Gap of a frustration-free condensate with 4 modes

N bosons with annihilators a, b, c, d have the Hamiltonian H/N, where H = B₁†B₁ + B₂†B₂ + B₃†B₃ + B₄†B₄ + B₅†B₅ and
B₁ = ab − ad
B₂ = ab − 2c²
B₃ = ac − 2bd
B₄ = ad − 2d²
B₅ = b² − bc
Bound the least nonzero level Δ as N → ∞.

All bounds are rounded outwards (lower ones down, upper ones up). The percentage width comes from the printed bounds.

H is a sum of positive terms hᵢⱼ, one for each pair of particles. On monomials in the creation operators it acts by differentiation, and is an integer matrix. Two particles: H = [[2,−1,−4,0], [−1,2,0,−4], [−2,0,8,0], [0,−2,0,8]] on ab,ad,c²,d²; H = [[1,−2], [−2,4]] on ac,bd; H = [[2,−1], [−2,1]] on b²,bc; and H = 0 on any other pair. So a pair term has norm at most 9.275.

Upper bounds. A condensate φ on which every B vanishes has zero energy. Move one boson to an eigenvector of the weighted sum of ∇B∇Bᵀ/|φ|². That state is an eigenstate of H/N up to an error of order 1/√N, so each nonzero eigenvalue x is at least Δ. For example, by amplitudes a:b:c:d,
1:0:0:0 has [[0,0,0,0], [0,2,0,−1], [0,0,1,0], [0,−1,0,2]], x(x − 1)²(x − 3) = 0, so Δ ≤ 1.
2:1:1:1 has [[3,0,−2,−4], [0,13,−13,0], [−2,−13,21,−4], [−4,0,−4,12]]/7, x(49x³ − 343x² + 614x − 260) = 0, so Δ ≤ 0.6180.

Lower bounds. H² sums products of pair terms that coincide (≥ 0), share one particle (T) or are disjoint (R ≥ 0). If T + tR ≥ κH for n particles and some fixed t, averaging over the n-subsets of N particles gives T + tR(n − 3)/(N − 3) ≥ κH(N − 2)/(n − 2). For large N the left side is at most H², so Δ ≥ κ/(n − 2).

Lower bounds on Δ as n grows. Knabe's version uses only the n-particle gap ε and the pair term's norm, and the other columns are κ/(n − 2):
n | largest matrix | gap ε of H ≥ | Knabe (ε − 9.275)/(n − 2) | t = 0 | t = 1 | t = 100 | seconds
3 | 19 | 0.3055 | none | fails (≈ −5.0) | fails (≈ −5.0) | fails (≈ −5.0) | 0.01
4 | 34 | 0.916 | none | fails (≈ −2.7) | fails (≈ −2.2) | fails (≈ −1.3) | 0.02
5 | 55 | 1.597 | none | fails (≈ −1.9) | fails (≈ −1.4) | fails (≈ −0.031) | 0.02
7 | 119 | 2.823 | none | fails (≈ −1.1) | fails (≈ −0.72) | 0.303 | 0.06
10 | 285 | 4.38 | none | fails (≈ −0.66) | fails (≈ −0.28) | 0.517 | 0.3

So 0.517 ≤ Δ ≤ 0.6180, a width of 16% of the upper bound. A worst state (uncertified) at n = 10, t = 100 has mean composition 62:15:12:11%, against 57.1:14.3:14.3:14.3% for the best condensate above.